Bosons with density-assisted hopping on the square lattice at filling 1

Each site of the infinite square lattice holds any number of bosons, n = b†b. A site has 4 neighbours.
H = −Σ_⟨ij⟩ K_ij + Σ u_i, with K_ij = b_i†b_j + 0.2b_i†(n_i + n_j)b_j + h.c. and u = 4n(n − 1).
Bound e, the lowest energy per site at mean density ⟨n⟩ = 1.

Bounds and percentage ranges are rounded outwards (lower ends down, upper ends up). Gaps and other percentages come from the printed numbers.

Anderson's bound writes H as a sum of overlapping cluster Hamiltonians h, each at least its lowest level. Single bonds need no chemical potential here. Each h conserves N = Σ n, so small N can be diagonalized (levels at or near the minimum are rounded down, to certified floors). For the tail of large N, h is bounded by a sum of one-site floors, since K_ij ≤ κ_i + κ_j with κ = 0.8n + 0.4n².
A bond has h = −K₁₂ + ¼(u₁ + u₂). On |1, 1⟩, |2, 0⟩ (symmetrized) it is [0, −2.4; −2.4, 2]. For N = 0…4 the lowest levels are 0, −1, −1.6001, −1.576, −0.97. For whole n the floor is 0.6n² − 1.8n ≥ n − 3.2 on each end, so h ≥ N − 6.4, which is at least −1.4 from N = 5 on. So e ≥ 2 × (−1.6001) ≥ −3.201.

For the star of bonds around a site, let h be 0.56u + 0.26n at the centre, plus the mean of 0.44u + 0.92n − 2K over its 4 neighbours. For N = 0…8 the lowest levels are 0, −0.755, −1.178, −1.445, −1.58, −1.5822, −1.44, −1.151, −0.717, and none is below −0.139 from there to N = 11. For whole n the floor is 1.44n² − 3.58n ≥ 0.6n − 2.74 on the centre and 0.24n² − 0.61n ≥ 0.6n − 1.47 on each of 4 tips, so h ≥ 0.6N − 8.62, which is at least −1.42 from N = 12 on. The stars add up to H with u replaced by u + 1.18n, so e ≥ −1.18 − 1.5822 ≥ −2.763.

Trial states bound e from above. The best Gutzwiller product of one-site states that was found has probabilities P(0), P(1), … ≈ 0.241, 0.545, 0.190, 0.023, 0.001, <0.001, … with |⟨b⟩| = 0.94. From its unrounded amplitudes, on-site energy 2.146 and hopping −4.652 give e ≤ −2.506. Products of clusters of 2 sites, holding 1/4 of the bonds, give −2.518. Those of 4 sites, holding 1/2 of the bonds, give −2.532.

In the table, a cluster's bonds first have equal weights within a class, each with its share of its ends. Then each u, n and bond gets its own weight. The chemical potential is optimized for every entry. Sectors up to the listed N are certified one by one, on symmetric states, which hold the lowest level by Perron–Frobenius. A double star is a bond and every bond that touches it. Gaps from the reweighted bounds to −2.532 are relative to T = 4.62, the size of the hopping energy in the cluster product.
clusters | sites | N ≤ | states in the largest sector | e ≥ (equal) | e ≥ (reweighted) | gap | seconds
bonds | 2 | 24 | 13 | −3.201 | −3.201 | 14% | 0.08
4-rings | 4 | 10 | 47 | −2.846 | −2.846 | 6.8% | 0.07
stars | 5 | 13 | 194 | −2.768 | −2.763 | 5.0% | 0.3
two 4-rings on one bond | 6 | 15 | 3936 | −2.748 | −2.736 | 4.4% | 1
double stars | 8 | 24 | 71785 | −2.702 | −2.684 | 3.3% | 41

Once averaged over the lattice's symmetries, a state has the same ⟨n⟩, ⟨u⟩ and ⟨K⟩ throughout each class, and reweighting exploits that. The optimum of the equally weighted double stars has these uncertified averages:
part | averages | its best share of the class's u or K
α: 2 sites of degree 4 | ⟨n⟩ = 1.00, ⟨u⟩ = 1.93 | 0.68
β: 6 sites of degree 1 | ⟨n⟩ = 1.00, ⟨u⟩ = 1.78 | 0.32
1 bond α–α | ⟨K⟩ = 2.21 | 0.30
6 bonds α–β | ⟨K⟩ = 2.30 | 0.70
After reweighting, ⟨u⟩ = 1.90 on sites and ⟨K⟩ = 2.29 on bonds. Leaving the weights of n, of u or of the bonds unoptimized gives −2.684, −2.698 or −2.699. With all weights free, also making equivalent sites agree on every P(n) up to n = 4 adds nothing visible. At the reweighted optimum (−2.684) the 8-site cluster has N = 8, and P(n) ≈ 0.220, 0.578, 0.185, 0.016, 0.001, <0.001, … on a site of degree 4, against 0.236, 0.552, 0.189, 0.022, 0.001, <0.001, … in the cluster product. Thus −2.684 ≤ e ≤ −2.532, and the Gutzwiller bound is too high by 0.56% to 3.9% of T.

With the hopping scaled by s, using reweighted two 4-rings on one bond:
s | e ≥ | Gutzwiller e ≤ | its largest |⟨b⟩|
1/4 | −0.142 | 0.000 | 0
1/2 | −0.701 | −0.446 | 0.80
3/4 | −1.638 | −1.393 | 0.90
5/4 | −3.908 | −3.703 | 0.96
As e is concave in s, the true hopping energy at s = 1 is at least (−3.908 + 2.532)/0.25 = −5.504 and at most (−2.532 + 0.701)/0.5 = −3.662.